An electron in a hexagonal nanocrystal with 13 facets

In nm, the crystal is cut out by z ≤ 4, 2x − z ≤ 14 and 2x + z ≤ 9, with their images under rotations by 60° about z. Bound the lowest eigenvalue λ of the continuum −∇² with hard walls, and the confinement energy 38.1λ/m meV for an effective mass of m = 0.067 electron masses.

Bounds are rounded outwards (lower ones down, upper ones up). Gaps, percentages and energies in meV come from the printed bounds.

facet | copies | corners | area | distance from (0, 0, −5/2) | copies×area/distance
z = 4 | 1 | (−5/2, −5√3/6, 4), (0, −5√3/3, 4), (5/2, −5√3/6, 4), (5/2, 5√3/6, 4), (0, 5√3/3, 4), (−5/2, 5√3/6, 4) | 25√3/2 | 13/2 | 25√3/13
2x − z = 14 | 6 | (0, 0, −14), (23/4, 23√3/12, −5/2), (23/4, −23√3/12, −5/2) | 529√15/48 | 23√5/10 | 115√3/4
2x + z = 9 | 6 | (23/4, −23√3/12, −5/2), (23/4, 23√3/12, −5/2), (5/2, 5√3/6, 4), (5/2, −5√3/6, 4) | 143√15/16 | 23√5/10 | 2145√3/92

The volume is 325√3/12 + 12167√3/48 + 3289√3/16 = 3889√3/8, and a ball of that volume has a lower level (Faber–Krahn), so λ ≥ 0.2876. A trial state that is constant on scaled copies of the surface gives λ ≤ π²Σ(area/distance)/(3×volume) ≈ π²×93.510/(3×841.99), at most 0.3654.

The section at height z has the area S = 98√3 + 14√3 z + √3 z²/2 for −14 ≤ z ≤ −5/2 and 81√3/2 − 9√3 z + √3 z²/2 for −5/2 ≤ z ≤ 4. By Faber–Krahn in the plane it costs at least V = (2.4048255…)²π/S, so the lowest level of −f″ + Vf is a lower bound. With each slab's least V, integrate −f″ + Vf = 0.269f downwards from f(4) = 0:

down to z | largest S | V ≥ | −f′/f
3 | 31.18 | 0.582 | 1.10
2 | 42.44 | 0.428 | 0.612
1 | 55.43 | 0.327 | 0.418
0 | 70.148 | 0.259 | 0.287
−1 | 86.60 | 0.209 | 0.175
−2 | 104.8 | 0.173 | 0.064
−3 | 114.5 | 0.158 | −0.048
−4 | 104.8 | 0.173 | −0.155
−5 | 86.60 | 0.209 | −0.257
−6 | 70.148 | 0.259 | −0.359
−7 | 55.43 | 0.327 | −0.467
−8 | 42.44 | 0.428 | −0.567
−9 | 31.18 | 0.582 | −0.583
−10 | 21.65 | 0.839 | −0.201
−11 | 13.86 | 1.31 | 0.689
−12 | 7.794 | 2.33 | 1.38
−13 | 3.464 | 5.24 | 2.22
−14 | 0.8660 | 20.9 | 4.54

With no node, λ ≥ 0.269. Among states even under x → −x and y → −y, Liu's Crouzeix–Raviart bound (11086 faces) puts the first two levels above 0.288 and 0.494. Given the second, Lehmann–Goerisch turns each Ritz upper bound into a lower one, here with polynomials on 65 tetrahedra:

degree | functions | lower | upper | gap/upper | time
2 | 78 | 0.300 | 0.320 | 6.3% | 20 ms
3 | 272 | 0.31203 | 0.31275 | 0.23% | 40 ms
4 | 656 | 0.31241 | 0.31255 | 0.045% | 80 ms
6 | 2254 | 0.312492 | 0.312510 | 0.0058% | 0.6 s

With 0.312492 ≤ λ ≤ 0.312510, the energy is 177.700 to 177.711 meV, of which Faber–Krahn proves 92% and the slices 86%. The lowest level that is odd under x → −x lies in [0.6659, 0.6671], by the same method, so it is 200.95 to 201.66 meV higher.